The transverse-field Ising model on a strip of 8 edge-sharing triangles, at Γ = 1

With Pauli matrices on 10 sites, H = C − Γ Σ Xᵢ and C = Σ J ZᵢZⱼ over 17 bonds:
J = 2 on 1–3, 3–4, 4–5, 6–7, 7–8, 8–10
J = 1 on 1–2, 2–3, 2–4, 3–5, 4–6, 5–7, 6–8, 7–9, 8–9, 9–10
J = −1 on 5–6
Bound the lowest energy E₀.

Bounds are rounded outwards (lower ones down, upper ones up), and the values g(b) are rounded down before they are summed. Errors come from the printed bounds.

C is least, −15, in 2 configurations, such as {2,3,5,6,8,9} down, which frustrates 2–3, 3–5, 6–8, 8–9. So −15 − 10×1 = −25 ≤ E₀ ≤ −15. Give each site half of its bonds' energy, of size at most ½Σ|J|. Xᵢ anticommutes with that, so E₀ ≥ −4×√(1² + 1.5²) − 2×√(1² + 2.5²) − 4×√(1² + 3²) ≥ −25.246. That ignores frustration. Sharing out only 0.35C, and bounding the rest by C's minimum, E₀ ≥ −0.65×15 − 4×√(1² + 0.525²) − 2×√(1² + 0.875²) − 4×√(1² + 1.05²) ≥ −22.726.

No off-diagonal element is positive, so E₀ ≥ min Hψ/ψ over configurations, for any ψ > 0 (Barta). Take ψ = r^(C/2) with r = 0.736. If flipping site i raises C by 2bᵢ, then Hψ/ψ = Σ g(bᵢ) with g(b) = −b/2 − 0.736ᵇ, which is at least −3.159 at b = 6, −2.716 at 5, −2.294 at 4, −1.899 at 3, −1.542 at 2, −1.236 at 1, −1 at 0, −0.859 at −1, −0.847 at −2, −1.009 at −3, −1.408 at −4, −2.131 at −5, −3.292 at −6. The worst configuration at each value of C:
C | configurations | down spins of the worst | Hψ/ψ
−15 | 2 | {2,3,5,6,8,9} | 2g(6) + 4g(3) + 2g(2) + 2g(1) ≥ −19.47
−13 | 8 | {2,3,5,6,8} | g(6) + 2g(4) + 3g(3) + g(2) + 2g(1) + g(−1) ≥ −18.317
−11 | 24 | {2,3,5,6,9} | g(6) + g(5) + 3g(3) + 2g(2) + g(1) + g(−1) + g(−2) ≥ −17.598
−9 | 48 | {1,4,7} | 2g(6) + 3g(3) + g(2) + g(1) + g(−1) + g(−2) + g(−3) ≥ −17.508
−7 | 76 | {1,2,4,7} | g(6) + 2g(4) + 2g(3) + g(1) + 2g(−1) + g(−2) + g(−3) ≥ −16.355
−5 | 102 | {2,3,5,6} | g(6) + g(5) + 2g(3) + g(2) + g(1) + g(0) + 2g(−3) + g(−4) ≥ −16.877
−3 | 128 | {2…6,8,9} | g(6) + 2g(3) + g(2) + 2g(1) + 2g(−1) + g(−2) + g(−6) ≥ −16.828
−1 | 156 | {2…6,8} | 2g(4) + g(3) + 2g(1) + 3g(−1) + g(−2) + g(−6) ≥ −15.675
1 | 138 | {1,8,9} | g(4) + 2g(3) + g(1) + g(0) + 2g(−1) + g(−2) + g(−3) + g(−6) ≥ −15.194
3 | 94 | {1,4} | g(6) + g(3) + g(2) + 2g(1) + g(−1) + 2g(−3) + 2g(−6) ≥ −18.533
5 | 82 | {1,2,4} | 2g(4) + 2g(1) + 2g(−1) + 2g(−3) + 2g(−6) ≥ −17.38
7 | 72 | {2,3} | g(4) + g(3) + g(1) + g(0) + g(−1) + 3g(−3) + 2g(−6) ≥ −16.899
9 | 40 | {3} | g(6) + g(1) + 2g(−1) + g(−2) + 3g(−3) + 2g(−6) ≥ −16.571
11 | 18 | {1,2,3,5} | g(4) + g(1) + g(−1) + g(−2) + 3g(−3) + g(−4) + g(−5) + g(−6) ≥ −15.094
13 | 20 | {1,2,3,4} | g(3) + g(0) + g(−1) + 4g(−3) + g(−4) + 2g(−6) ≥ −15.786
15 | 12 | {1} | g(3) + g(−1) + g(−2) + 4g(−3) + 3g(−6) ≥ −17.517
19 | 2 | {1…5} | 6g(−3) + 2g(−4) + 2g(−6) ≥ −15.454
21 | 2 | {} | 6g(−3) + 4g(−6) ≥ −19.222
So Barta's bound is E₀ ≥ −19.47.

The eigenvector certifies −17.28475 ≤ E₀ ≤ −17.28474. It has mean X ≈ 0.45, and weight ≈ 0.49 on the 2 minima of C. Optimized Barta and Rayleigh bounds, with sizes counted after symmetry, and errors from that upper end relative to the 2.28474 that it gains below −15:
  log ψ ∝ C (1 parameter): −19.456 (95.0%) and −16.552 (32%)
  a weight per bond (9 parameters, 0.1 s): −17.900 (27%) and −16.943 (15%)
  + ZᵢZⱼ at distance 2 (16 parameters, 0.2 s): −17.538 (11%) and −17.204 (3.5%)
  + all ZᵢZⱼ (25 parameters, 0.1 s): −17.479 (8.5%) and −17.234 (2.2%)
  + any function of each bᵢ (35 parameters, 0.3 s): −17.352 (2.9%) and −17.269 (0.69%)
Minimizing ⟨H⟩ subject only to ⟨O†O⟩ ≥ 0 needs no enumeration. It gives −17.788 (22%; 80 moments) with O spanned by 1 and single Paulis, −17.764 (21%; 194 moments) with bond ZZ too and −17.301 (0.71%; 1354 moments, 2 s) with all bond strings.

The two simple lower bounds at other fields, each retuned, with wC shared out among the sites and the rest bounded by C's minimum:
Γ | w | anticommutation ≥ | r | Barta ≥ | E₀ ≤
0.25 | 0.1 | −16.94 | 0.572 | −15.66 | −15.14
3 | 1 | −38.20 | 0.8664 | −35.05 | −32.62
10 | 1 | −102.83 | 0.9529 | −101.81 | −100.83